Relaxation rate of a birth–death process with stimulated and spontaneous emission

A count n = 0, 1, 2, … rises by one at rate b(n) = 4n/(n + 4) + 2(n + 1) (saturating self-activation + stimulated and spontaneous emission) and falls by one at rate d(n) = 0.05n(n − 1)(n − 2) + 0.25n(n + 5) (three-body loss + recombination with an excess partner). Bound the generator's gap Δ, with no cut-off on n.

Bounds are rounded outwards (lower ones down, upper ones up), and the constant B in Hardy's inequality is rounded up. Percentages come from the printed bounds.

For any observable f, the differences f(n+1) − f(n) decay under a tridiagonal matrix whose row n is −d(n), a(n) = b(n) + d(n+1), −b(n+1). Constants drop out, so its lowest level is Δ. A positive trial vector with successive ratios v(n) gives Chen's Barta-type bound Δ ≥ inf κ(n), κ = a(n) − d(n)/v(n−1) − b(n+1)v(n).
With v = 1, κ = (3n⁴ + 34n³ + 113n² + 50n − 520)/[20(n + 4)(n + 5)], and runs −1.3, −8/15, 44/105, 113/70, 277/90, 217/45, …. Its least value is at n = 0, and gives no bound.

From π(n+1)/π(n) = b(n)/d(n+1), the equilibrium π runs 0.0852, 0.1136, 0.1558, 0.1814, 0.1727, 0.1337, 0.0845, 0.0440, 0.0191, 0.0070, 0.0022, …, with median 3. Hardy's inequality gives Δ ≥ 1/(4B), where B is the largest product of a tail's probability and the resistance Σ1/(πb) between it and the median. From the unrounded π, the largest on each side are 0.08522 × 8.576 for n ≤ 0 and 0.2912 × 1.050 for n ≥ 5. So Δ ≥ 1/(4 × 0.731) ≥ 0.341.

To force κ ≥ x, take p(n) = b(n+1)v(n) from the pivots p(n) = a(n) − x − b(n)d(n)/p(n−1):
n | b | d | a | p at x = 1.31, rounded down | at 1.33, up
0 | 2 | 0 | 3.5 | 2.19 | 2.17
1 | 4.8 | 1.5 | 8.3 | 3.7 | 3.66
2 | 22/3 | 3.5 | 409/30 | 5.38 | 5.3
3 | 68/7 | 6.3 | 697/35 | 7.22 | 7.04
4 | 12 | 10.2 | 27.5 | 9.23 | 8.79
5 | 128/9 | 15.5 | 661/18 | 11.5 | 10.4
6 | 16.4 | 22.5 | 47.9 | 14.5 | 11.1
7 | 204/11 | 31.5 | 3374/55 | 19.7 | 7.39
8 | 62/3 | 42.8 | 2321/30 | 31.1 | −43.6
9 | 296/13 | 56.7 | 2503/26 | – | –
As p(8) ≥ b(9), continue with v = 1. Then κ(9 + j) − 1.31 ≥ (15j⁴ + 710j³ + 12314j² + 91933j + 243918)/[100(j + 13)(j + 14)] ≥ 0, so Δ ≥ 1.31. The pivot −43.6 shows that a finite block has a level at or below 1.33, so Δ ≤ 1.33.

The same two tests, with x optimized:
pivots kept | tail v | Δ ≥ | Δ ≤ | width over the best upper bound | seconds
2 | 1 | none | 2.31 | – | 0.1
4 | 1 | 0.533 | 1.59 | 80% | 0.1
6 | 1 | 1.21 | 1.384 | 13% | 0.1
7 | 1 | 1.290 | 1.347 | 4.3% | 0.1
9 | 1 | 1.3170 | 1.3220 | 0.38% | 0.1
11 | 1 | 1.31880 | 1.31907 | 0.020% | 0.1
13 | 1 | 1.31887 | 1.31889 | 0.0015% | 0.1

So 1.31887 ≤ Δ ≤ 1.31889, a width of 0.0015% of the upper bound. Hardy reaches 26% of that bound. The test function n has ⟨b⟩/Var n ≈ 10.42/4.282, about 1.85 times that bound (uncertified).